Which solvable potential comes closest to a harmonic trap with a soft Coulomb centre?

In the continuum in three dimensions, H = −½∇² + V(r) (ħ = 1, unit mass), with V(r) = r²/2 − 4/√(1 + r²). With n radial nodes, bound the levels (n = 0, ℓ = 0), (n = 0, ℓ = 1), (n = 1, ℓ = 0) and (n = 1, ℓ = 1) by pointwise comparison with solvable potentials. Errors, in brackets, are relative to the kinetic energy.

Bounds are rounded outwards (lower ones down, upper ones up). Errors and the gap come from the printed numbers.

Let U be V plus the centrifugal term. If U − W ≥ c everywhere, min–max puts each level above c plus W's level, and U − W ≤ c puts it below. Each c is proved in interval arithmetic, for rounded parameters. Only some of the forms tried are listed. On each side the last is the best, leaving aside any that barely improves on a simpler one. Errors are measured from the middle of the node count's interval.

For n = 0, ℓ = 0, U = r²/2 − 4/√(1 + r²), and a validated node count gives −1.3562 < E < −1.3561, with a kinetic energy near 1.10.
- The Coulomb form, W = ½[s(s − 1)/r² − b/r], has the level ½[−b²/(2n + 2s)²]. With s = 1 and b = 2.65: W = −1.325/r and U − W ≥ −1.153, tightest at r ≈ 0.76. Adding ½[−(2.65/2)²] ≈ −0.878 gives E ≥ −2.04 (62%).
- The pseudoharmonic form, W = ½[s(s − 1)/r² + b²r²], has the level ½[b(4n + 2s + 1)]. With s = 0.75 and b = 1: W = −0.09375/r² + 0.5r² and U − W ≥ −3.203, tightest at r ≈ 0.51. Adding ½[1·2.5] ≈ 1.250 gives E ≥ −1.96 (55%).
- The Pöschl–Teller form, W = ½[α²s(s − 1)/sinh²(αr) − α²b(b + 1) sech²(αr)], has the level ½[−α²(b − s − 2n)²] if b > s + 2n. With α = 0.58, s = 0.98 and b = 5.29: W = −0.00329672/sinh²(0.58r) − 5.59670362 sech²(0.58r) and U − W ≥ 1.732, tightest at r ≈ 0.41 and 1.3. Adding ½[−(0.58·4.31)²] ≈ −3.1245 gives E ≥ −1.393 (3.4%).
- From below, the search found no gain from moving s away from 1 in the Coulomb form.
- Oscillator, with s = 1 and b = 1.57: W = 1.23245r² and U − W ≤ −3.56, tightest at r ≈ 0.98. Adding ½[1.57·3] ≈ 2.355 gives E ≤ −1.20 (14%).
- From above, the search found no gain from moving s away from 1 in the oscillator form.
The gap is 18%. This is how far the two best curves lie from U:
r | 0.24 | 0.51 | 0.88 | 1.4 | 1.9
probability inside r | 2% | 15% | 50% | 87% | 98%
Pöschl–Teller, below | 0.066 | 0.006 | 0.023 | 0.006 | 0.216
oscillator, above | 0.372 | 0.194 | 0.010 | 0.201 | 0.947

For n = 0, ℓ = 1, U = r²/2 − 4/√(1 + r²) + 1/r², and a validated node count gives 0.1002 < E < 0.1003, with a kinetic energy near 1.65.
- Pseudoharmonic, with s = 1.45 and b = 1: W = 0.32625/r² + 0.5r² and U − W ≥ −2.156, tightest at r ≈ 0.98. Adding ½[1·3.9] ≈ 1.950 gives E ≥ −0.21 (19%).
- Pöschl–Teller, with α = 0.37, s = 1.91 and b = 11: W = 0.118972945/sinh²(0.37r) − 9.0354 sech²(0.37r) and U − W ≥ 5.7254, tightest at r ≈ 0.76 and 1.8. Adding ½[−(0.37·9.09)²] ≈ −5.6559 gives E ≥ 0.069 (1.9%).
- Oscillator, with s = 2 and b = 1.35: W = 1/r² + 0.91125r² and U − W ≤ −3.13, tightest at r ≈ 1.4. Adding ½[1.35·5] ≈ 3.375 gives E ≤ 0.25 (9.1%).
- The trigonometric Rosen–Morse form, W = ½[s(s − 1)α²/sin²(αr) − bα cot(αr)], has the level ½[−b²/(2n + 2s)² + α²(n + s)²] inside a wall at π/α. With α = 0.84, s = 2.59 and b = 6.99: W = 1.45286568/sin²(0.84r) − 2.9358 cot(0.84r) and U − W ≤ −1.2975, tightest at r ≈ 0.79 and 1.7. Adding ½[2.1756² − (6.99/5.18)²] ≈ 1.4561 gives E ≤ 0.159 (3.6%).

For n = 1, ℓ = 0, U = r²/2 − 4/√(1 + r²), and a validated node count gives 1.2352 < E < 1.2353, with a kinetic energy near 2.09.
- Pseudoharmonic, with s = 0.76 and b = 1: W = −0.0912/r² + 0.5r² and U − W ≥ −3.213, tightest at r ≈ 0.50. Adding ½[1·6.52] ≈ 3.260 gives E ≥ 0.04 (57%).
- Pöschl–Teller, with α = 0.39, s = 0.97 and b = 10.6: W = −0.002213055/sinh²(0.39r) − 9.351108 sech²(0.39r) and U − W ≥ 5.5812, tightest at r ≈ 0.37 and 2.0. Adding ½[−(0.39·7.63)²] ≈ −4.4274 gives E ≥ 1.153 (3.9%).
- Trigonometric Rosen–Morse, with α = 0.92, s = 1.61 and b = 5.01: W = 0.41562472/sin²(0.92r) − 2.3046 cot(0.92r) and U − W ≤ −0.86, tightest at r ≈ 0.42 and 2.1. Adding ½[2.4012² − (5.01/5.22)²] ≈ 2.422 gives E ≤ 1.57 (16%).
- Oscillator, with s = 1 and b = 1.24: W = 0.7688r² and U − W ≤ −2.804, tightest at r ≈ 1.7. Adding ½[1.24·7] ≈ 4.340 gives E ≤ 1.54 (15%).

For n = 1, ℓ = 1, U = r²/2 − 4/√(1 + r²) + 1/r², and a validated node count gives 2.4515 < E < 2.4516, with a kinetic energy near 2.59.
- Pseudoharmonic, with s = 1.45 and b = 1: W = 0.32625/r² + 0.5r² and U − W ≥ −2.156, tightest at r ≈ 0.98. Adding ½[1·7.9] ≈ 3.950 gives E ≥ 1.79 (26%).
- Pöschl–Teller, with α = 0.27, s = 1.9 and b = 19.2: W = 0.0623295/sinh²(0.27r) − 14.136768 sech²(0.27r) and U − W ≥ 10.9242, tightest at r ≈ 0.70 and 2.4. Adding ½[−(0.27·15.3)²] ≈ −8.5326 gives E ≥ 2.391 (2.3%).
- Oscillator, with s = 2 and b = 1.17: W = 1/r² + 0.68445r² and U − W ≤ −2.526, tightest at r ≈ 2.0. Adding ½[1.17·9] ≈ 5.265 gives E ≤ 2.74 (11%).
- Trigonometric Rosen–Morse, with α = 0.73, s = 2.74 and b = 9.06: W = 1.27032702/sin²(0.73r) − 3.3069 cot(0.73r) and U − W ≤ −0.402, tightest at r ≈ 0.72 and 2.4. Adding ½[2.7302² − (9.06/7.48)²] ≈ 2.993 gives E ≤ 2.60 (5.7%).

By these comparisons, the step from (n = 0, ℓ = 1) up to (n = 1, ℓ = 0) is between 0.99 and 1.48, which proves their order.